Grand potential of free fermions on the hyperkagome lattice with two types of bond at T = 1

The infinite hyperkagome lattice has sites A to F in each cell (r₁,r₂,r₃). With a bare letter meaning cell 0, the bonds of type 1 are the translates of A–B(1,0,0), A–C, A–D, A–F(0,0,−1), B–C, B–E, B–F(−1,0,−1), C–D and C–E; those of type 2 are the translates of D–E(0,−1,0), D–F and E–F(0,1,0). Spinless fermions hop with the one-particle matrix h, whose elements are −3 on type 1 and −1 on type 2, at zero chemical potential. With Boltzmann's constant 1, bound W = −T ln 2 − Ω, where Ω is the grand potential per site.

Bounds are rounded outwards (lower ones down, upper ones up), and the gaps between them come from the printed numbers.

Over h's eigenvalues ε, Ω = ⟨ε⟩/2 − T⟨ln 2cosh(ε/2T)⟩. So W is the mean of g(x) = ln cosh((1/2)√x) over the spectrum of x = h². As a sum of T ln(1 + x/ν²) over Matsubara frequencies ν, g has derivatives of alternating sign. The absolute entries of h map the site weights (4, 4, 4, 3, 3, 3) to (42, 42, 42, 30, 30, 30), at most 21/2 times as much, so x ≤ 441/4.

Summing the squares in a row of hᵏ gives the diagonal of h²ᵏ.
At A, B and C, h²: 4×3² = 36; h⁴: 36² + 8×9² + 4×3² = 1980; h⁶: 2×189² + 2×141² + 108² + 4×54² + 4×27² + 4×12² + 12×9² = 138996.
At D, E and F, h²: 2×3² + 2×1² = 20; h⁴: 20² + 6×9² + 4×3² + 2×1² = 924; h⁶: 2×141² + 56² + 4×54² + 2×39² + 4×27² + 4×12² + 12×9² = 62068.

For k = 0, 1, …, the moments mₖ = ⟨xᵏ⟩ begin 1, 28, 1452, 100532, 8009260, 681182028, 59915079332, 5378020496716. The means of (441/4 − x)xᵏ begin 329/4, 1635, 59551, 3074393, 201838887, 15185239255.

A Gauss, Radau or Lobatto rule replaces the spectrum by a few weighted nodes with the same moments up to order K, fixing none, one or both ends of x's range as nodes. The others are the roots of a polynomial that is orthogonal under the weight which vanishes at those ends. The rule integrates a Hermite interpolant of g, whose remainder has one sign, so rules with a node at 0 give lower bounds and the others upper bounds.
K = 1: Lobatto gives (47/63) g(0) + (16/63) g(441/4), so W ≥ 1.157.
   Gauss gives g(28), so W ≤ 1.958.
K = 2: Radau gives (167/363) g(0) + (196/363) g(363/7), so W ≥ 1.570.
   Radau gives 0.91013 g(6540/329) + 0.08987 g(441/4) ≈ 1.409 + 0.410, so W ≤ 1.819.
K = 3: Lobatto gives 0.3389 g(0) + 0.60804 g(36.423) + 0.053095 g(441/4) ≈ 0 + 1.4148 + 0.2419, so W ≥ 1.656.
   Gauss, from the roots of 167x² − 14969x + 176648, gives 0.77270 g(13.982) + 0.2273 g(75.65) ≈ 0.9272 + 0.8310, so W ≤ 1.759.
K = 4: Radau, from the roots of 22081x² − 2446463x + 47586328, gives 0.2342 g(0) + 0.62140 g(25.168) + 0.14435 g(85.627) ≈ 0 + 1.1321 + 0.5678, so W ≥ 1.699.
   Radau, from the roots of x² − 69.894x + 665.35, gives 0.68170 g(11.37) + 0.28695 g(58.53) + 0.031347 g(441/4) ≈ 0.700 + 0.899 + 0.143, so W ≤ 1.742.

Gaps are relative to the last row's midpoint, W ≈ 1.72, and some odd K are skipped.
K | W ≥ | W ≤ | gap/W
5 | 1.706 | 1.725 | 1.1%
6 | 1.7116 | 1.7203 | 0.51%
7 | 1.7132 | 1.7174 | 0.24%
8 | 1.7143 | 1.7164 | 0.12%
10 | 1.71490 | 1.71539 | 0.028%
12 | 1.71506 | 1.71519 | 0.0076%
14 | 1.715101 | 1.715134 | 0.0019%
These rules and 14 exact moments took 1 s. The high-temperature series begins 7/2 − 121/16 + 25133/720 − 972553/4608 ≈ −180.2, with growing terms. Over a range of T, K = 8 gives:
T | W ≥ | W ≤
4 | 0.781853 | 0.781854
2 | 1.266579 | 1.266602
1 | 1.7143 | 1.7164
1/2 | 1.998 | 2.015
1/4 | 2.145 | 2.183

The derivatives of ½√x tanh(√x/2T) and of √x alternate too. At K = 14, the first gives the energy −2.25560 ≤ ⟨H − μN⟩ ≤ −2.25530 per site, hence for the entropy s = (⟨H − μN⟩ − Ω)/T, 0.15264 ≤ s ≤ 0.15299. The second gives −2.338 ≤ Ω ≤ −2.310 at T = 0.